Ground-state bootstrap of coupled anharmonic modes

On the whole of ℝ², with ħ = 1, H = ½(p_x² + p_y²) + V and
  V = −0.5x² + 0.25x⁴ + 0.5y² + y⁴ − 0.25x³ + xy.
Bound the ground energy E₀ on both sides.

Bounds, including derived ones, are rounded outwards (lower ones down, upper ones up). Widths, growth factors and percentages come from the printed numbers, and keep two significant digits.

The partial derivatives of V are
  V_x = x³ − 0.75x² − x + y
  V_y = 4y³ + x + y
Stationarity, ⟨[H, O]⟩ = 0, gives
  O = xp_x: ⟨p_x²⟩ = ⟨x⁴⟩ − 0.75⟨x³⟩ − ⟨x²⟩ + ⟨xy⟩
  O = yp_y: ⟨p_y²⟩ = 4⟨y⁴⟩ + ⟨xy⟩ + ⟨y²⟩
  O = p_x: ⟨x³⟩ − 0.75⟨x²⟩ − ⟨x⟩ + ⟨y⟩ = 0
  O = p_y: 4⟨y³⟩ + ⟨x⟩ + ⟨y⟩ = 0
So E₀ = ⟨ε⟩, with ε = 0.75x⁴ + 3y⁴ − 0.625x³ − x² + 2xy + y².

Every state has ⟨O†O⟩ ≥ 0, and the ground state also has ⟨O†[H, O]⟩ ≥ 0, as O cannot lower its energy. For O = ∂_x + W, with a polynomial W, these are ⟨P⟩ ≥ 0 and ⟨N⟩ ≥ 0, where
  P = xV_x + W² − W_x, N = ½V_xx − 2WV_x + 0.5|∇W|², and likewise in the other variables.

From below:
  O = ∂_x − 0.7 + 0.3x + 0.5y + 0.3x² + 0.2y²: P₁ = 1.09x⁴ + 0.12x²y² + 0.04y⁴ − 0.57x³ + 0.3x²y + 0.12xy² + 0.2y³ − 1.33x² + 1.3xy − 0.03y² − 1.02x − 0.7y + 0.19
  O = ∂_y + 0.1 + 0.5x + 1.6y − 0.1x² − 0.2y²: P₂ = 0.01x⁴ + 0.04x²y² + 4.04y⁴ − 0.1x³ − 0.32x²y − 0.2xy² − 0.64y³ + 0.23x² + 2.6xy + 3.52y² + 0.1x + 0.72y − 1.59
  ε − 0.5P₁ − 0.5P₂ = 0.2x⁴ − 0.08x²y² + 0.96y⁴ − 0.29x³ + 0.01x²y + 0.04xy² + 0.22y³ − 0.45x² + 0.05xy − 0.745y² + 0.46x − 0.01y + 0.7
This equals 0.02 + vᵀGv, where the positive pivots of G's Gaussian elimination show that it is a sum of squares:
  v = (y², xy, x², y, x, 1), G = [0.96, 0, −0.05, 0.11, 0.01, −0.4; 0, 0.02, 0, 0.01, 0.02, 0.009; −0.05, 0, 0.2, −0.015, −0.145, −0.29; 0.11, 0.01, −0.015, 0.055, 0.016, −0.005; 0.01, 0.02, −0.145, 0.016, 0.13, 0.23; −0.4, 0.009, −0.29, −0.005, 0.23, 0.68], pivots ≈ 0.96, 0.020, 0.20, 0.037, 0.0040, 0.0067
Hence E₀ ≥ 0.02.

From above:
  O = ∂_x + 1.7x + 0.1y: N₃ = −3.4x⁴ − 0.2x³y + 2.55x³ + 0.15x²y + 4.9x² − 3.2xy − 0.2y² − 0.75x + 0.95
  O = ∂_y + 0.1x + 2.7y: N₄ = −0.8xy³ − 21.6y⁴ − 0.2x² − 5.6xy + 0.6y² + 4.15
  −ε − 0.23N₃ − 0.19N₄ − 0.14V_x + 0.02V_y = 0.032x⁴ + 0.046x³y + 0.152xy³ + 1.104y⁴ − 0.1015x³ − 0.0345x²y + 0.08y³ + 0.016x² − 0.2xy − 1.068y² + 0.3325x − 0.12y − 1.007
This equals −1.5 + vᵀGv:
  v = (y², xy, x², y, x, 1), G = [1.104, 0.076, −0.031, 0.04, −0.04, −0.56; 0.076, 0.062, 0.023, 0.04, −0.034, −0.082; −0.031, 0.023, 0.032, 0.01675, −0.05075, −0.054; 0.04, 0.04, 0.01675, 0.052, −0.018, −0.06; −0.04, −0.034, −0.05075, −0.018, 0.124, 0.16625; −0.56, −0.082, −0.054, −0.06, 0.16625, 0.493], pivots ≈ 1.1, 0.057, 0.020, 0.026, 0.031, 0.021
Hence E₀ ≤ 1.5.

Give weight 1 to x and y and weight 2 to each momentum. Both conditions, for all O up to a total weight, and stationarity, for products of two such O, form a semidefinite program in the moments. Its least and greatest ⟨H⟩ bound E₀, and its duals are checked exactly. The width between the bounds is relative to the zero-point energy, E₀ − min V ≈ 1.93.

constraints | free moments | lower | upper | width | seconds
⟨V⟩ with position moments only | 14 | −1.3180 | none | — | 0.01
weight 2, without ⟨O†[H, O]⟩ ≥ 0 | 11 | 0.10 | none | — | 0.02
weight 2 (8 operators) | 17 | 0.10 | 1.30 | 0.62 | 0.03
weight 3 (16 operators) | 35 | 0.588 | 0.75 | 0.084 | 0.1
weight 4 (30 operators) | 52 | 0.61142 | 0.628 | 0.0086 | 0.5
weight 5 (50 operators) | 85 | 0.6117669 | 0.611842 | 3.9×10⁻⁵ | 3
weight 6 (80 operators) | 115 | 0.61176935 | 0.61176951 | 8.3×10⁻⁸ | 14

Trial states give E₀ ≤ 0.650 (Hartree product) and E₀ ≤ 0.61176939 (44 oscillator states a variable). The bootstrap's upper bound passes the first at weight 4.

With constraints left out at weight 5, each bound's distance from the opposite end of the best interval, [0.61176935, 0.61176939], grows by the factor in brackets:

restriction | lower | upper
momenta appear in no product | 0.6036 (×3300) | 1.03 (×5800)
no product of two momenta | 0.611684 (×34) | 0.6172 (×75)
no O above weight 2 mixes variables | 0.61156 (×84) | 0.6156 (×53)
⟨O†O⟩ only without momenta | 0.61162 (×60) | 0.6175 (×79)
⟨O†[H, O]⟩ ≥ 0 only to weight 4, stationarity kept | 0.61142 (×140) | 0.628 (×220)

The same constraints bound other means. The further columns are uncertified.

mean of | certified at weight 5 | a loose optimum at weight 2, without ⟨O†[H, O]⟩ ≥ 0 | Hartree product state
x | [1.02684, 1.02710] | 0.34 | 1.10
y | [−0.25627, −0.25620] | −0.053 | −0.28
x² | [1.58233, 1.58268] | 1.72 | 1.65
y² | [0.32393, 0.32396] | 0.46 | 0.32
xy | [−0.35206, −0.35196] | −0.50 | −0.31
x⁴ | [4.4061, 4.4074] | 3.71 | 4.60
p_x² | [0.61953, 0.61981] | 0.23 | 0.67

The variance of x is at least 0.527, so the dipole sum rule makes its polarizability at least 4 × 0.527² ≥ 1.110. A Gaussian with variances 0.33 and 0.23, centred at (1.2, −0.28), gives E₀ ≤ 0.713, above the best upper bound by 5.2% of the zero-point energy. The harmonic approximation min V + ½Σω, with min V ≈ −1.318 and ω ≈ 1.96, 2.50, gives 0.912, which is provably too high.